Three-index conditions on a few orbitals: doublet NiCH, (11e, 7o)

The model geometry, chosen for the doublet, is Cs, with these bond lengths in Å: Ni–C 1.63; C–H 1.12. Angle: H–C–Ni 148°. H is the Coulomb Hamiltonian of 11 electrons in the 7 natural orbitals of a ²A′ CASSCF/def2-TZVP solution, with 12 inner orbitals (10 a′, 2 a″) kept full. This finite model is defined by its integrals in double precision, and its lower bounds say nothing about the continuum.

Orbitals (Cs labels; main atomic weights):
1 (a″): Ni 3d
2 (a′): σ(Ni–C, C–H); Ni 3d 73%, C 2s 17%
3 (a′): σ(Ni–C, C–H); C 2s 57%, Ni 3d 17%
4 (a′): Ni 3d
5 (a″): π(Ni–C); Ni 3d 64%, C 2p 35%
6 (a′): π*(Ni–C); C 2p 82%, Ni 3d 10%
7 (a″): π*(Ni–C); C 2p 62%, Ni 3d 36%

The determinant Φ with occupations |2222210⟩ and unpaired spins up lies at −1544.9921 hartree. E is H's lowest doublet eigenvalue, in millihartree (mEh) from there, and −E will be called the correlation energy. On which orbitals must T1 and T2′ be imposed to mend the DQG lower bound?

Energy bounds are rounded outwards (lower ones down, upper ones up). The gaps and percentages that follow come from the printed numbers.

⟨H⟩ is linear in the one- and two-electron density matrices (the moments), so its minimum under conditions that every state obeys is a lower bound, here certified in interval arithmetic. The minimizing moments are called the optimum. With annihilators a, occupations n = a†a and their total N, ⟨B†B⟩ ≥ 0 for any linear combination B of monomials aa (D), a†a† (Q) or a†a (G). For aaa (T1) or a†aa (T2), the three-electron terms cancel in ⟨B†B + BB†⟩ ≥ 0. T2′ is ⟨B†B + CC†⟩ ≥ 0, where C is of type a†aa and B adds single annihilators to it. With S_z = S = 1/2, the sum rules are ⟨X(N↑ − 6)⟩ = ⟨X(N↓ − 5)⟩ = ⟨XS₊⟩ = 0 for X = 1 or a†a.

Full CI (56 ²A′ functions) gives a state Ψ with the leading weights |2222210⟩ 0.786, |2222012⟩ 0.127, |2221121⟩ 0.043, |2222111⟩ 0.027, |2221022⟩ 0.011, |2221220⟩ 0.0042 and occupations 1.999, 1.999, 1.997, 1.941, 1.656, 1.058, 0.350. Ψ proves E ≤ −138.0239 and is numerically exact, so a lower bound's gap to that is its own slack. DQG gives E ≥ −143.28 in 1.7 s, a gap of 5.2561 mEh, or 3.8% of the correlation energy.

Restricted to k orbitals, T1 and T2′ are matrices with one row for each operator, or C(2k,3) + 2k C(2k,2) + 2k rows. The DQG optimum, with (uncertified) occupations 1.997, 1.999, 1.997, 1.909, 1.659, 1.084, 0.356, violates them by over 10⁻⁵ on 1 of the 21 pairs, 12 of the 35 triples and 31 of the 35 quadruples of orbitals. An eigenvalue is the least value of a condition's mean square over B with coefficients of norm 1. Each line below adds the conditions on one of the most violated sets to DQG, or on all sets of a size at once, as separate matrices.
orbitals | rows | lowest eigenvalue | E ≥ | DQG gap closed
{1,6} | 32 | −0.00002 | −143.28 | 0%
{4,5,7} | 116 | −0.011 | −142.67 | 12%
{5,6,7} | 116 | −0.010 | −142.79 | 9.3%
{4,6,7} | 116 | −0.0017 | −143.25 | 0.6%
{4,5,6,7} | 288 | −0.026 | −139.501 | 72%
{3,4,5,7} | 288 | −0.011 | −142.65 | 12%
{1,4,5,7} | 288 | −0.011 | −142.66 | 12%
{2,4,5,7} | 288 | −0.011 | −142.66 | 12%
all pairs | 672 | – | −143.28 | 0%
all triples | 4060 | – | −142.66 | 12%

Now grow the best of those quadruples, 4 [Ni 3d], 5 [π(Ni–C)] and 6, 7 [π*(Ni–C)], by adding each time the orbital that exposes the lowest eigenvalue. The DQG optimum violates T1 on the set. Take B₁ = a₅↓a₅↑a₄↓, B₂ = a₇↓a₅↑a₄↓ and B₃ = a₇↓a₆↓a₅↑ (braces are anticommutators).
rounded mean of | Ψ | DQG
{B₁†, B₁} = n₄↓n₅↑n₅↓ + (1−n₄↓)(1−n₅↑)(1−n₅↓) = 1 − n₄↓ − n₅↑ − n₅↓ + n₄↓n₅↑ + n₄↓n₅↓ + n₅↑n₅↓ | 0.798 | 0.784
{B₂†, B₂} = n₄↓n₅↑n₇↓ + (1−n₄↓)(1−n₅↑)(1−n₇↓) | 0.029 | 0.041
{B₃†, B₃} = n₅↑n₆↓n₇↓ + (1−n₅↑)(1−n₆↓)(1−n₇↓) | 0.026 | 0.029
{B₁†, B₂} = [n₄↓n₅↑ − (1−n₄↓)(1−n₅↑)]a†₅↓a₇↓ = −(1 − n₄↓ − n₅↑)a†₅↓a₇↓ | −0.003 | −0.008
{B₁†, B₃} = −[n₅↑ + (1−n₅↑)]a†₄↓a†₅↓a₇↓a₆↓ = −a†₄↓a†₅↓a₇↓a₆↓ | 0.095 | 0.147
{B₂†, B₃} = −[n₅↑n₇↓ − (1−n₅↑)(1−n₇↓)]a†₄↓a₆↓ = (1 − n₅↑ − n₇↓)a†₄↓a₆↓ | 0.020 | 0.024
For B = B₁ + 2B₂ − 4B₃, the last column gives ⟨B†B + BB†⟩ = 0.784 + 4×0.041 + 16×0.029 − 4×0.008 − 8×0.147 − 16×0.024 = −0.180, against 0.238 in Ψ.
The DQG optimum violates T2′ on the set. Take B₁ = a†₅↑a₇↓a₆↓, B₂ = a†₅↑a₆↓a₅↓ and B₃ = a†₅↑a₅↓a₄↓.
rounded mean of | Ψ | DQG
{B₁†, B₁} = (1−n₅↑)n₆↓n₇↓ + n₅↑(1−n₆↓)(1−n₇↓) = n₅↑ − n₅↑n₆↓ − n₅↑n₇↓ + n₆↓n₇↓ | 0.797 | 0.782
{B₂†, B₂} = (1−n₅↑)n₅↓n₆↓ + n₅↑(1−n₅↓)(1−n₆↓) | 0.027 | 0.039
{B₃†, B₃} = n₄↓(1−n₅↑)n₅↓ + (1−n₄↓)n₅↑(1−n₅↓) | 0.026 | 0.028
{B₁†, B₂} = −[(1−n₅↑)n₆↓ − n₅↑(1−n₆↓)]a†₇↓a₅↓ = (n₅↑ − n₆↓)a†₇↓a₅↓ | −0.003 | −0.009
{B₁†, B₃} = [(1−n₅↑) + n₅↑]a†₆↓a†₇↓a₅↓a₄↓ = a†₆↓a†₇↓a₅↓a₄↓ | −0.095 | −0.147
{B₂†, B₃} = −[(1−n₅↑)n₅↓ − n₅↑(1−n₅↓)]a†₆↓a₄↓ = (n₅↑ − n₅↓)a†₆↓a₄↓ | −0.019 | −0.024
For B = B₁ + 2B₂ + 4B₃, the last column gives ⟨B†B + BB†⟩ = 0.782 + 4×0.039 + 16×0.028 − 4×0.009 − 8×0.147 − 16×0.024 = −0.210, against 0.245 in Ψ. With 288 rows on {4,5,6,7} (2.0 s), E ≥ −139.501: 72% of the DQG gap is closed.

Adding orbital 1, 2 or 3 would expose an eigenvalue of −0.0018, −0.0018 or −0.0050, so 3 [σ(Ni–C, C–H)] is next. The previous optimum violates T2′ on the enlarged set. Take B₁ = a†₇↑a₄↓a₃↓, B₂ = a†₃↑a₆↓a₅↓, B₃ = a†₅↑a₆↓a₃↓ and B₄ = a†₇↑a₆↓a₃↓, with {B₁†, B₂} = 0.
rounded mean of | Ψ | optimum
{B₁†, B₁} = n₃↓n₄↓(1−n₇↑) + (1−n₃↓)(1−n₄↓)n₇↑ = n₇↑ + n₃↓n₄↓ − n₃↓n₇↑ − n₄↓n₇↑ | 0.78652 | 0.77167
{B₂†, B₂} = (1−n₃↑)n₅↓n₆↓ + n₃↑(1−n₅↓)(1−n₆↓) | 0.12729 | 0.12244
{B₃†, B₃} = n₃↓(1−n₅↑)n₆↓ + (1−n₃↓)n₅↑(1−n₆↓) | 0.03844 | 0.03881
{B₄†, B₄} = n₃↓n₆↓(1−n₇↑) + (1−n₃↓)(1−n₆↓)n₇↑ | 0.01964 | 0.02574
{B₁†, B₃} = −[n₃↓ + (1−n₃↓)]a†₄↓a†₅↑a₇↑a₆↓ = −a†₄↓a†₅↑a₇↑a₆↓ | 0.14616 | 0.15183
{B₁†, B₄} = [n₃↓(1−n₇↑) − (1−n₃↓)n₇↑]a†₄↓a₆↓ = (n₃↓ − n₇↑)a†₄↓a₆↓ | −0.05921 | −0.06776
{B₂†, B₃} = −[n₆↓ + (1−n₆↓)]a†₅↑a†₅↓a₃↓a₃↑ = −a†₅↑a†₅↓a₃↓a₃↑ | −0.01001 | −0.01264
{B₂†, B₄} = [n₆↓ + (1−n₆↓)]a†₅↓a†₇↑a₃↓a₃↑ = a†₅↓a†₇↑a₃↓a₃↑ | −0.00211 | −0.00325
{B₃†, B₄} = −[n₃↓n₆↓ − (1−n₃↓)(1−n₆↓)]a†₇↑a₅↑ = (1 − n₃↓ − n₆↓)a†₇↑a₅↑ | −0.02305 | −0.02549
For B = 2B₁ − 2B₂ − 14B₃ − 9B₄, the last column gives ⟨B†B + BB†⟩ = 4×0.77167 + 4×0.12244 + 196×0.03881 + 81×0.02574 − 56×0.15183 + 36×0.06776 − 56×0.01264 − 36×0.00325 − 252×0.02549 = −0.04330, against 0.28180 in Ψ. With 580 rows on {3,4,5,6,7} (3.0 s), E ≥ −139.039: 81% of the DQG gap is closed.

Adding orbital 1 or 2 would expose an eigenvalue of −0.0022 or −0.0012, so 1 [Ni 3d] is next. The previous optimum violates T2′ on the enlarged set. Take B₁ = a†₆↑a₇↓a₃↓ and B₂ = a†₃↑a₃↓a₁↓.
rounded mean of | Ψ | optimum
{B₁†, B₁} = n₃↓(1−n₆↑)n₇↓ + (1−n₃↓)n₆↑(1−n₇↓) = n₆↑ − n₃↓n₆↑ + n₃↓n₇↓ − n₆↑n₇↓ | 0.00030 | 0.00254
{B₂†, B₂} = n₁↓(1−n₃↑)n₃↓ + (1−n₁↓)n₃↑(1−n₃↓) | 0.00021 | 0.00002
{B₁†, B₂} = −[n₃↓ + (1−n₃↓)]a†₃↑a†₇↓a₆↑a₁↓ = −a†₃↑a†₇↓a₆↑a₁↓ | 0.00000 | −0.00050
In the last column the cross term's size exceeds the Cauchy–Schwarz limit √(0.00254×0.00002) = 0.00023. For B = B₁ + 4B₂, ⟨B†B + BB†⟩ = 0.00254 + 16×0.00002 − 8×0.00050 = −0.00114, against 0.00366 in Ψ. With 1,024 rows on {1,3,4,5,6,7} (7.1 s), E ≥ −138.310: 95% of the DQG gap is closed.

Orbital 2 [σ(Ni–C, C–H)] comes last. The previous optimum violates T2′ on the enlarged set. Take B₁ = a†₃↑a₆↓a₂↓ and B₂ = a†₃↑a₆↓a₃↓.
rounded mean of | Ψ | optimum
{B₁†, B₁} = n₂↓(1−n₃↑)n₆↓ + (1−n₂↓)n₃↑(1−n₆↓) = n₃↑ − n₂↓n₃↑ + n₂↓n₆↓ − n₃↑n₆↓ | 0.00059 | 0.00076
{B₂†, B₂} = (1−n₃↑)n₃↓n₆↓ + n₃↑(1−n₃↓)(1−n₆↓) | 0.00027 | 0.00045
{B₁†, B₂} = [(1−n₃↑)n₆↓ − n₃↑(1−n₆↓)]a†₂↓a₃↓ = −(n₃↑ − n₆↓)a†₂↓a₃↓ | 0.00021 | 0.00069
In the last column the cross term's size exceeds the Cauchy–Schwarz limit √(0.00076×0.00045) = 0.00058. For B = B₁ − B₂, ⟨B†B + BB†⟩ = 0.00076 + 0.00045 − 2×0.00069 = −0.00017, against 0.00044 in Ψ. With 1,652 rows on {1,2,3,4,5,6,7} (20 s), E ≥ −138.0304: 99.9% of the DQG gap is closed, and 0.0065 mEh (0.0047% of the correlation energy) is left.

So 4 of the 7 orbitals, with 17% of the rows, bring 72% of what all 7 gain.